Two strictly correlated electrons in a triple dot

In the continuous plane, the density ρ is a sum of normalized Gaussians ∝ exp(−a|r − R|²) with centres R on the z axis: weight 1 with a = 1 at z = 0, weight 0.5 with a = 0.5 at z = 4 and weight 0.5 with a = 1 at z = 6. At distance d the two electrons repel with 1/d. V is the least mean repulsion of any plan, a joint distribution of their positions with density ρ.

Bounds on V are rounded outwards (lower ones down, upper ones up). Percentages come from the printed numbers.

Let s be the distance from the z axis. Each electron has ⟨z⟩ = 2.5, a variance of 7.38 in z, and ⟨s²⟩ = 0.625. The mean d² is at most 4(7.38 + 0.625), which would need a fixed centre of mass. As 1/d is falling and convex in d², V ≥ 0.1767, which misses by 7.9% of V (in percentages, the best upper bound below stands for V). Independent electrons would repel by 0.629 (uncertified).

Putting them on opposite sides of the axis keeps ρ and maximizes d² = (z − z′)² + (s + s′)², which leaves a transport problem in the half-plane of (z, s). On a mesh, a plan that pairs cells gives an upper bound. A bilinear Kantorovich potential with u(r) + u(r′) ≤ 1/d everywhere gives V ≥ ∫ρu. Both allow for the curvature of 1/d, at most 2/d³, inside the cells, and for the density beyond the mesh.
cells | V ≥ | V ≤ | gap/V | time
18×6 | 0.1809 | 0.1935 | 6.6% | 0.3 s
30×10 | 0.18978 | 0.19240 | 1.4% | 0.5 s
48×16 | 0.19129 | 0.19208 | 0.41% | 4 s
72×24 | 0.19165 | 0.19196 | 0.16% | 46 s
108×36 | 0.191769 | 0.191910 | 0.073% | 500 s

Moving the dots, with their shapes fixed (72×24 cells):
centres | V ≥ | V ≤
0, 1, 1.5 | 0.4376 | 0.4392
0, 2, 3 | 0.3228 | 0.3238
0, 6, 9 | 0.1325 | 0.1327

The rest is uncertified, from the finest mesh. For an electron at a given z, the table has the density per unit length, the mean number to its left, its partner's mean position and distance, u on and off the axis, and half the Hartree potential on the axis, which an independent partner would give. Only the potentials' slopes are comparable.
z | per length | number to the left | partner's z | distance | u, s = 0 | u, s = 0.6 | ½v_H
−1 | 0.21 | 0.08 | 3.3 | 4.5 | 0.107 | 0.103 | 0.66
0 | 0.56 | 0.50 | 5.2 | 5.4 | 0.145 | 0.143 | 0.99
1 | 0.21 | 0.92 | 6.4 | 5.8 | 0.174 | 0.172 | 0.71
2 | 0.04 | 1.01 | −0.5 | 4.3 | 0.195 | 0.187 | 0.48
3 | 0.12 | 1.08 | −0.8 | 4.4 | 0.141 | 0.136 | 0.51
4 | 0.20 | 1.25 | −0.5 | 4.8 | 0.093 | 0.089 | 0.58
5 | 0.22 | 1.46 | −0.1 | 5.3 | 0.053 | 0.051 | 0.63
6 | 0.31 | 1.74 | 0.4 | 5.8 | 0.021 | 0.020 | 0.67
7 | 0.11 | 1.96 | 1.1 | 6.0 | −0.007 | −0.009 | 0.45

The plan has a correlation coefficient of −0.75 along the axis and −0.92 across it. Its mean d² is 28.2, against the limit of 32.0, and d has mean 5.28 and spread 0.57. With 1.01 electrons below z = 2, both lie on one side of it with probability 0.01; the least possible is 0.01, and independence gives 0.50.